Bounds on the spin states of two spin-1/2 ions joined by a ligand at 95°

The cluster has four orbitals and six electrons, with model parameters in eV:
- ions A and B: orbital d₁ at ε = −1; U = 4
- ligand L: orbitals x and y at ε = −6; U = 4, J = 1.2
Each atom has Σ εᵢnᵢ + U Σ nᵢ↑nᵢ↓, plus Kanamori's (U − 5J/2)nᵢnⱼ − 2J Sᵢ·Sⱼ + J(c†ᵢ↑c†ᵢ↓cⱼ↓cⱼ↑ + h.c.) for each pair of its orbitals. The hopping −t Σσ (c†ᵢσ cⱼσ + h.c.) has t = 0.74 for A(d₁)–L(x); t = −0.74 for B(d₁)–L(x); t = 0.68 for A(d₁)–L(y) and B(d₁)–L(y).

E(S) is this finite model's lowest energy with total spin S, measured from −14 eV, the rounded minimum without hopping. Which spin is lowest, and how much of the Hilbert space does a proof need?

Bounds are rounded outwards (lower ones down, upper ones up, after a tiny safety margin that can shift even round values). Differences and percentages come from the printed numbers, and those marked ≤ are rounded up.

Write n(s) for an atom with n electrons and spin s. The atomic multiplets used below are
- A and B: 0(0) at 0; 1(1/2) at −1; 2(0) at 2
- L: 2(1) at −11.6; 2(0) at −9.2 and −6.8; 3(1/2) at −12; 4(0) at −12

Sort the states of spin S into classes by the multiplet on each atom, merging classes that differ by a symmetry of the bond pattern. If a state's parts have lengths xₖ, then ⟨H⟩ ≥ Σ fₖxₖ² − 2Σ τₖₗxₖxₗ, where fₖ is class k's atomic energy and τₖₗ, for l < k, is the norm of the hopping between two classes. So this comparison matrix's lowest eigenvalue bounds E(S) from below. The matrix has five classes for S = 0 and three classes for S = 1.

class | A L B | f | τ to earlier rows, S = 0 | τ to earlier rows, S = 1 | x² at the bound, S = 1 | true weight
1 | 1(1/2) 4(0) 1(1/2) | 0 | – | – | 0.840 | 0.840
2 | 2(0) 3(1/2) 1(1/2) | 3 | 1.42 to 1 | 1.42 to 1 | 0.154 | 0.154
3 | 2(0) 4(0) 0(0) | 4 | 1.42 to 2 | no such state | – | –
4 | 2(0) 2(1) 2(0) | 6.4 | no such state | 1.42 to 2 | 0.006 | 0.006
5 | 2(0) 2(0) 2(0) | 8.8 | 1.42 to 2 | no such state | – | –
6 | 2(0) 2(0) 2(0) | 11.2 | 1.42 to 2 | no such state | – | –

With their entries unrounded, the matrices' lowest eigenvalues are at least −0.6996 and −0.6085. Next, keep all states below a cut in f. Alone they give an upper bound. Keeping their coupling to the rest, whose own block is replaced by floors from its comparison matrix, gives a lower bound. For S = 1 the cuts keep 1, 5 and 6 of 6 states. The last row is a verified diagonalization, and the others took 0.04 s in all.

method | E(0) | E(1)
classes by charge alone | ≥ −0.672 | ≥ −0.609
classes by multiplet | ≥ −0.700 | ≥ −0.609
cut at 1 eV | [−0.700, 0.001] | [−0.609, 0.001]
cut at 6 eV | [−0.599, −0.566] | [−0.609, −0.566]
cut at 10 eV | [−0.599, −0.597] | [−0.609, −0.608]
all states | [−0.5981, −0.5980] | [−0.6082, −0.6081]

For S = 1 the multiplet bound misses by at most 0.0004 eV. Finer classes needn't help: for S = 0, splitting the charge classes by multiplet lowers the bound. The ground state is a triplet, and the singlet is 10.0 to 10.2 meV higher. Given its upper bound, the rows down to the cut at 6 eV already exclude the other spin shown. Comparing the bounds by multiplet with each other would wrongly favour S = 0.

With every hopping scaled, the bound by multiplet and a numerical eigenvector give these brackets.

factor | E(0) | E(1) | width/|E(1)|
0.25 | [−0.04229, −0.04170] | [−0.04178, −0.04177] | ≤0.03%
0.5 | [−0.1713, −0.1626] | [−0.16361, −0.16357] | ≤0.03%
1.5 | [−1.549, −1.213] | [−1.24503, −1.24411] | 0.074%
2 | [−2.611, −1.940] | [−2.0007, −1.9988] | 0.095%